Is there a complete gap above band 4 of a rectangular lattice with plane group p2gg?

An atom in the infinite continuum has H = −∇² + V with

V = 6 cos x cos y − 4 sin 2x sin y + 2 sin x sin 2y.

The coordinates are the phases bᵢ·r of the cell's reciprocal basis, so ∇² = ∂x² + 1.5∂y², with energies in units of ħ²b₁²/2m. Reciprocal vectors G = (h, j) have integer entries, and |G|² = h² + 1.5j². Bound Δ = min E₅(k) − max E₄(k), over the whole Brillouin zone of the primitive cell.

Bounds are rounded outwards (lower ones down, upper ones up), and squared distances are rounded up. Percentages and bounds on Δ come from the printed numbers, unless marked “before rounding” or “by slope”.

Term by term V ≥ −(6×1 + 4×1 + 2×1) = −12, and subdividing the cell proves V ≥ v = −7.34. Treated as separate oscillators (uncertified), the wells give Δ ≈ 4.6.

well at (in units of π) | per primitive cell | V | curvatures κ | quanta √(2κ) | lowest level
(0.21, 0.77) | 4 | −7.34 | 10.7, 21.0 | 4.63, 6.48 | −1.79

Symmetry and time reversal leave 1/4 of the zone, a quadrilateral with corners Γ = (0, 0), X = (1/2, 0), Y = (0, 1/2) and S = (1/2, 1/2), where |k|² ≤ 5/8. Plane waves up to a cutoff give upper bounds. On the rest H(k) ≥ d(G) = (|G| − |k|max)² − 7.34. If every d exceeds 1.2, subtracting Σ V|G⟩⟨G|V/(d − 1.2) over them (Schur) gives a lower matrix, whose levels below 1.2 are lower bounds at every k. Where a coarse search puts the edges, the two matrices give:

G² up to | waves | least d | E₄ at Γ | E₅ at Y
4 | 11 | (√5.5 − 0.791)² − 7.34 ≈ −4.9 | ≤ 0.15, no lower bound | ≤ 2.52, no lower bound
9 | 23 | (√10 − 0.791)² − 7.34 ≈ −1.7 | ≤ −1.27, no lower bound | ≤ 1.62, no lower bound
17.5 | 51 | (√22 − 0.791)² − 7.34 ≈ 7.9 | [−1.644, −1.605] | [0.97, 1.08]
38.5 | 103 | (√40 − 0.791)² − 7.34 ≈ 23.3 | [−1.61900, −1.61881] | [1.04270, 1.04345]
70 | 181 | (√73 − 0.791)² − 7.34 ≈ 52.8 | [−1.61892, −1.61891] | [1.04310, 1.04311]

With 181 waves, the symmetry points and corners show that Δ ≤ 1.05 + 1.62 = 2.67:

k | levels for V = 0 | lower bands, roughly | E₄ | E₅
Γ | 0, 1 (×2), 3/2 (×2) | −3.2, −3.1, −1.7 | [−1.62, −1.61] | [1.13, 1.14]
X | 1/4 (×2), 7/4 (×4) | −3.1, −3.1, −1.7 | [−1.67, −1.66] | [1.06, 1.07]
Y | 3/8 (×2), 11/8 (×4) | −3.1, −3.1, −1.7 | [−1.68, −1.67] | [1.04, 1.05]
S | 5/8 (×4), 21/8 (×4) | −3.1, −3.1, −1.7 | [−1.68, −1.67] | [1.14, 1.15]

In between, use that H(k) − |k|² is affine in k. Cut the domain into six cells and freeze the four lowest states of each centre. Their top Ritz value is at least E₄ and convex in k, so the corners prove E₄ ≤ −1.50:

corners | top Ritz value there
Γ, (0, 1/4), (1/4, 1/4) | −1.53, −1.60, −1.58
Γ, (1/4, 0), (1/4, 1/4) | −1.55, −1.60, −1.56
(0, 1/4), Y, (1/4, 1/4) | −1.60, −1.59, −1.58
(1/4, 0), X, (1/4, 1/4) | −1.60, −1.59, −1.56
(1/4, 1/4), Y, S | −1.58, −1.54, −1.54
(1/4, 1/4), X, S | −1.60, −1.50, −1.51

For E₅, cut the domain afresh, and in each cell add to the lower matrix a large multiple of the projector on the centre's four lowest states. That has rank four, so the least eigenvalue μ is still at most E₅. For any point c, μ − |k − c|² is concave in k, so its least value at the corners bounds the whole cell. With rounded entries this gives E₅ ≥ 0.88:

corners | μ there | c | squared distance to c | least difference
Γ, (0, 1/4), (1/4, 1/4) | 1.06, 1.05, 0.98 | (0.19, 0.19) | 0.10, 0.05, 0.01 | 0.96
Γ, X, (1/4, 1/4) | 1.01, 0.94, 1.01 | (0.32, 0) | 0.11, 0.04, 0.10 | 0.90
(0, 1/4), Y, (1/4, 1/4) | 1.05, 0.96, 1.04 | (0.06, 0.44) | 0.06, 0.01, 0.10 | 0.94
(1/4, 1/4), Y, S | 1.01, 0.91, 1.01 | (0.15, 0.5) | 0.11, 0.03, 0.13 | 0.88
(1/4, 1/4), X, (1/2, 1/4) | 1.04, 0.98, 1.06 | (0.42, 0.08) | 0.08, 0.02, 0.05 | 0.96
(1/4, 1/4), (1/2, 1/4), S | 0.98, 1.06, 1.06 | (0.31, 0.31) | 0.01, 0.05, 0.10 | 0.96

Conversely, E₄ ≥ −1.61892 at Γ and E₅ ≤ 1.04281 at (0, 31/64), found by the bisection below, so Δ ≤ 2.66173. The slack is the distance to that, as a share of its size. Now bisect the worst cell repeatedly, each half keeping its parent's bound if that is better. Here the corner values and distances aren't rounded. For comparison, the last column uses only that √(E + 7.34) has slope at most 1 in k, with at least as many cells.

cells | max E₄ ≤ | min E₅ ≥ | Δ ≥ | slack | time | Δ ≥, by slope
2 + 2 | −1.30 | 0.70 | 2.00 | 25% | 40 ms | −1.97
6 + 6 | −1.50 | 0.89 | 2.39 | 10% | 0.2 s | −0.16
24 + 24 | −1.606 | 1.021 | 2.627 | 1.3% | 0.7 s | 1.24
100 + 100 | −1.61882 | 1.04263 | 2.66145 | 0.011% | 3.0 s | 1.97

So 2.66145 ≤ Δ ≤ 2.66173, and the gap is complete. Before rounding, the cutoff's uncertainty in the two levels behind the upper bound makes up under 1% of this interval. Discarding the cells whose bounds rule them out puts the maximum within 0.12 of Γ and the minimum within 0.14 of (0, 31/64), up to symmetry, so the gap is indirect. The oscillator estimate is about 1.7 times the gap.

The same proof at other depths gives:

V scaled by | max E₄ | min E₅ | Δ
0.25 | [1.27, 1.28] | [1.60, 1.61] | [0.32, 0.34]
0.5 | [0.52, 0.54] | [1.70, 1.71] | [1.16, 1.19]
0.75 | [−0.48, −0.47] | [1.53, 1.54] | [2.00, 2.02]
1 | [−1.61892, −1.61882] | [1.04263, 1.04281] | [2.66145, 2.66173]